Weighted clusters for the spin-1 Heisenberg model on the frustrated bilayer triangular lattice, J = (−1, 0.5, 1)

Spins 1 sit on the infinite frustrated bilayer triangular lattice. Its 2D cell has two sites (A1, A2), and A1(1,0) is A1 shifted by (1,0) cells. Each cell's 13 bonds form three symmetry classes:
class 1, J₁ = −1: A1–A1(1,0), A1–A1(0,1), A1–A1(1,−1), A2–A2(1,0), A2–A2(0,1), A2–A2(1,−1) (in a layer, making separate nets)
class 2, J₂ = 0.5: A1–A2 (rungs, making dimers)
class 3, J₃ = 1: A1–A2(1,0), A1–A2(−1,0), A1–A2(0,1), A1–A2(0,−1), A1–A2(1,−1), A1–A2(−1,1) (diagonals between the layers, making a connected net)
H = Σ J Sᵢ·Sⱼ counts each bond once, with ħ = 1. Bound the ground-state energy per site, e.

Bounds are rounded outwards (lower ones down, upper ones up), and a tiny safety margin can shift even round values. Gaps and percentages come from the printed numbers.

Let c₁, c₂, c₃ be the means of ⟨S·S⟩ over each class. Then e = −3c₁ + 0.25 c₂ + 3c₃. Adding angular momenta shows −c₁ ≥ −1 on a bond, 6c₃ ≥ −7 on a six-arm star (A1, A2(1,0), A2(−1,0), A2(0,1), A2(0,−1), A2(1,−1), A2(−1,1)) and c₂ + 6c₃ ≥ −8 on a seven-arm star (A1, A2, A2(1,0), A2(−1,0), A2(0,1), A2(0,−1), A2(1,−1), A2(−1,1)). Multiplying by 3, 0.25 and 0.25 and summing gives e ≥ −6.7500.

Any state bounds e from above. These repeat a unit along the given cell vectors, perhaps with commuting or disjoint gates on top, so that interval arithmetic can evaluate them on the infinite lattice.
optimized unit | repeated by | e ≤
two unentangled spins | (1,0) (0,1) | −6.25 + 10⁻⁶
two spins with 13 commuting gates exp(−iθSᶻSᶻ), one a bond, in local axes | (1,0) (0,1) | −6.4220
one 10-site cluster | (2,−3) (1,1) | −6.3298
two 10-site clusters joined by six 3-site and one 2-site gate | (3,2) (2,−2) | −6.3766

For Anderson's cluster bound, spread one cell's total couplings, −6 for c₁, 0.5 for c₂ and 6 for c₃, over the matching terms in a cluster, to make an operator W. Averaged over its symmetry copies, ⟨W⟩ = 2e in the ground state, so e ≥ λ/2 for its lowest eigenvalue λ. The weights can be tuned, and other terms added with weights that cancel over equivalent places, since neither changes that average. These are six of 43 clusters tried with tuned weights, each the best trade-off of bound and simplicity in its size range, except III, picked as a weaker contrast:
I, a tetrahedron: A1, A2, A2(1,0), A2(0,1)
II, A1 with four of its 13 neighbours: A1, A1(−1,0), A2, A1(0,−1), A1(−1,1)
III, a 6-site simplex: A1, A2, A1(1,0), A1(0,1), A2(1,0), A2(0,1)
IV, a tetrahedron with three of its 20 neighbours: A1, A2, A2(1,0), A2(0,1), A2(1,1), A2(−1,0), A2(0,−1)
V, A1 with seven of its 13 neighbours: A1, A2, A1(1,0), A1(−1,0), A1(0,1), A1(0,−1), A1(1,−1), A1(−1,1)
VI, a class-1 bond with eight of its 18 neighbours: A1, A1(1,0), A2, A2(1,0), A1(0,1), A1(1,−1), A1(0,−1), A1(1,1), A1(−1,1), A1(2,−1)

The table has certified lower bounds on e, with the number of free weights in brackets. The gap is from a row's best bound to the best trial state's energy, relative to that energy's magnitude, 6.4220.
cluster | sites | bonds by class | equal weights | tuned weights | added pair terms | added four-site terms | gap | seconds
I | 4 | 3+1+2 | −7.4948 | −7.4240 (1) | −7.4239 (2) | none free | 16% | <0.1
II | 5 | 5+1+3 | −7.1361 | −7.1042 (3) | −7.1042 (6) | −7.1042 (7) | 11% | 0.1
III | 6 | 6+3+6 | −7.4238 | none free | none free | none free | 16% | 0.1
IV | 7 | 8+1+4 | −6.9116 | −6.8652 (5) | −6.8652 (12) | −6.8651 (22) | 6.9% | 0.3
V | 8 | 12+1+6 | −6.7250 | −6.7202 (1) | −6.7202 (2) | none free | 4.6% | 0.3
VI | 10 | 14+2+10 | −6.7512 | −6.6949 (6) | −6.6948 (18) | not run | 4.2% | 10
On VI, tuned weights close 17% of the gap from −6.7512 and added pair terms 0.030%. The 5 sites of II beat the 6 of III by 0.3196.

Number the sites of V from 1 to 8. Each row's terms share its weight evenly.
for | terms | equal weight | mean in a ground state of that W | tuned weight
c₁ | 1–3, 1–4, 1–5, 1–6, 1–7, 1–8 | −3 | 0.998 | −10
c₁ | 3–5, 3–7, 4–6, 4–8, 5–8, 6–7 | −3 | 1.000 | 4
c₂ | 1–2 | 0.5 | −1.055 | 0.5
c₃ | 2–3, 2–4, 2–5, 2–6, 2–7, 2–8 | 6 | −1.155 | 6
For total Sᶻ = 4, 5, 6, 7, 8, W's lowest levels are −13.4403, −13.4403, −13.4403, −6.9418, 0.5000, and no other sector goes below the least of them. With these rounded weights, interval Cholesky factorization proves W ≥ −13.4403, so e ≥ −6.7202.

The best lower bound is the table's entry for VI with added pair terms, whose certificate isn't printed. So −6.6948 ≤ e ≤ −6.4220, which is 0.1720 to 0.4448 below the unentangled state's −6.25. Quantum Monte Carlo on 968 sites at temperature 1/20 gives an uncertified −6.4639 ± 0.0013, 85% of the way from the lower bound to the upper.
uncertified mean | optimum of cluster VI | best trial state | difference × coefficient in e
c₁ | 0.9926 | 0.9830 | 0.0288
c₂ | −1.1039 | −1.0541 | 0.0125
c₃ | −1.1470 | −1.0699 | 0.2313
The last column adds up to 0.2726, which differs from cluster VI's gap of 0.2728 owing to rounding.

Retuning cluster V, without added terms, at other values of J₃ gives these bounds, beside its uncertified means:
J₃ | e ≥ | c₁ | c₂ | c₃
0.25 | −4.1451 | 1.00 | −1.18 | −1.14
0.5 | −5.0001 | 1.00 | −1.14 | −1.14
0.75 | −5.8588 | 1.00 | −1.12 | −1.15
1.25 | −7.5833 | 1.00 | −1.08 | −1.15
1.5 | −8.4477 | 1.00 | −1.06 | −1.15
2 | −10.1790 | 1.00 | −1.04 | −1.16
Used as a trial state at another J₃, the original ground state has energy e + (3c₃)(J₃ − 1), which can't be below that row's bound. Since e ≤ −6.4220, J₃ = 2 gives c₃ ≥ (−10.1790 + 6.4220)/3 ≥ −1.253 and J₃ = 0.25 gives c₃ ≤ (−4.1451 + 6.4220)/(−2.25) ≤ −1.011.